Four estimates tested against bounds for the Bose–Hubbard model on a graph of five sites and five bonds

The bonds ⟨ij⟩ are 1–2, 2–3, 2–4, 3–4, 4–5. N bosons have H = −Σ t(bᵢ†bⱼ + bⱼ†bᵢ) + Σ U nᵢ(nᵢ − 1)/2. On which side of the lowest eigenvalue E₀ do the usual estimates from three moments of a state φ fall?
  (a) N = 2; t = 1; U = 1 on sites 2, 4 and 6 elsewhere; φ is built from a configuration of lowest energy
  (b) N = 2; t = 1 on 2–3, 3–4 and 3 elsewhere; U = 20 on site 3 and 12 elsewhere; φ is built from a configuration of lowest energy

Bounds are rounded outwards (lower ones down, upper ones up), while estimates and Ritz values are rounded to the nearest. Percentages come from the rounded numbers as printed.

(a) Use the symmetric wavefunction ψ of the N positions, labelled by the sites' occupations. A hop from a site with n bosons then carries a factor n. No off-diagonal element is positive, so by Perron–Frobenius some ground state is nonnegative and has every symmetry. Up to the site permutation (1 5)(2 4), the amplitudes (with their weights) are ψ₁ on 20000 (2), ψ₂ on 11000 (4), ψ₃ on 10100 (4), ψ₄ on 10010 (4), ψ₅ on 10001 (2), ψ₆ on 02000 (2), ψ₇ on 01100 (4), ψ₈ on 01010 (2), ψ₉ on 00200 (1). The weight w counts the configurations that share an amplitude, times N!/Π nᵢ!. H is symmetric for the squared norm Σ wψ², and ⟨H⟩ = Σ wψ(Hψ)/Σ wψ². On the amplitudes, H acts as
  (Hψ)₁ = 6ψ₁ − 2ψ₂
  (Hψ)₂ = −ψ₁ − ψ₃ − ψ₄ − ψ₆
  (Hψ)₃ = −ψ₂ − ψ₄ − ψ₇
  (Hψ)₄ = −ψ₂ − ψ₃ − ψ₅ − ψ₈
  (Hψ)₅ = −2ψ₄
  (Hψ)₆ = −2ψ₂ + ψ₆ − 2ψ₇ − 2ψ₈
  (Hψ)₇ = −ψ₃ − ψ₆ − ψ₇ − ψ₈ − ψ₉
  (Hψ)₈ = −2ψ₄ − 2ψ₆ − 2ψ₇
  (Hψ)₉ = −4ψ₇ + 6ψ₉

φ = (0, 1, 0, 0, 0, 0, 0, 0, 0) has Hφ = (−2, 0, −1, −1, 0, −2, 0, 0, 0) and H²φ = (−12, 6, 1, 1, 2, −2, 3, 6, 0). Its means of H, H² and H³ are 0/4, 24/4, 48/4, so its energy is η = 0, with variance σ² = 6 and third central moment κ = 12. In the span of φ and Hφ, the Ritz values are η + y ± √(y² + σ²) with y = κ/(2σ²), here 1 ± √(1 + 6) ≈ −1.646, 3.646, and φ's squared overlap with the lower state is p = [1 + y/√(y² + σ²)]/2 ≈ 0.689.

For any positive ψ, the lowest level is a weighted average of the entry-by-entry ratios Hψ/ψ, as the overlap of ψ with that nonnegative ground state shows. So the least ratio is a lower bound (Barta), while ⟨H⟩ is an upper bound. ψ = (5, 23, 22, 26, 13, 45, 42, 53, 17) gives Hψ = (−16, −98, −91, −111, −52, −191, −179, −226, −66), with ratios of about −3.2, −4.26, −4.14, −4.27, −4, −4.24, −4.26, −4.26, −3.88. The least gives E₀ ≥ −111/26 ≥ −4.2693, and ⟨H⟩ = (−160 − 9016 − 8008 − 11544 − 1352 − 17190 − 30072 − 23956 − 1122)/(50 + 2116 + 1936 + 2704 + 338 + 4050 + 7056 + 5618 + 289) ≤ −4.2397.

Hence −4.2693 ≤ E₀ ≤ −4.2397, a gap of 0.70% of the trial energy's depth below the best unsymmetrized configuration (at 0). Numerically (uncertified) E₀ ≈ −4.2406, so the lower bound has 97% of the slack.

Set against that enclosure, the estimates from φ (with the Ritz values and p unrounded) are
  Weinstein, η − σ: −2.449, above E₀
  Temple, η − σ²/(β − η) with the upper Ritz value for β: −1.646, above E₀
  Davidson, which multiplies the lower Ritz value's gain on η by 2 − p: −2.158, above E₀
  connected moments, η − σ⁴/κ: −3.000, above E₀
Temple's formula has returned the lower Ritz value, an upper bound: it needs a β that is at most the second level. Weinstein's interval η ± σ always holds some level, but here not the lowest.

(b) Now
  (Hψ)₁ = 12ψ₁ − 6ψ₂
  (Hψ)₂ = −3ψ₁ − ψ₃ − 3ψ₄ − 3ψ₆
  (Hψ)₃ = −ψ₂ − ψ₄ − 3ψ₇
  (Hψ)₄ = −3ψ₂ − ψ₃ − 3ψ₅ − 3ψ₈
  (Hψ)₅ = −6ψ₄
  (Hψ)₆ = −6ψ₂ + 12ψ₆ − 2ψ₇ − 6ψ₈
  (Hψ)₇ = −3ψ₃ − ψ₆ − 3ψ₇ − ψ₈ − ψ₉
  (Hψ)₈ = −6ψ₄ − 6ψ₆ − 2ψ₇
  (Hψ)₉ = −4ψ₇ + 20ψ₉

φ = (0, 1, 0, 0, 0, 0, 0, 0, 0) has Hφ = (−6, 0, −1, −3, 0, −6, 0, 0, 0) and H²φ = (−72, 46, 3, 1, 18, −72, 9, 54, 0). Its means of H, H² and H³ are 0/4, 184/4, 1704/4, so η = 0, with σ² = 46 and κ = 426. The Ritz values are 213/46 ± √(45369/2116 + 46) ≈ −3.582, 12.843, and p ≈ 0.782.

ψ = (7, 24, 14, 34, 24, 22, 20, 44, 3) gives Hψ = (−60, −203, −118, −290, −204, −184, −171, −376, −20), with ratios of about −8.57, −8.46, −8.43, −8.53, −8.5, −8.36, −8.55, −8.55, −6.67. The least gives E₀ ≥ −60/7 ≥ −8.5715, and ⟨H⟩ = (−840 − 19488 − 6608 − 39440 − 9792 − 8096 − 13680 − 33088 − 60)/(98 + 2304 + 784 + 4624 + 1152 + 968 + 1600 + 3872 + 9) ≤ −8.5063.

Hence −8.5715 ≤ E₀ ≤ −8.5063, a gap of 0.77% of the trial energy's depth below the best unsymmetrized configuration (at 0). Numerically E₀ ≈ −8.5067, so the lower bound has over 99% of the slack.

Set against that enclosure, the estimates from φ (with the Ritz values and p unrounded) are
  Weinstein: −6.782, above E₀
  Temple: −3.582, above E₀
  Davidson: −4.363, above E₀
  connected moments: −4.967, above E₀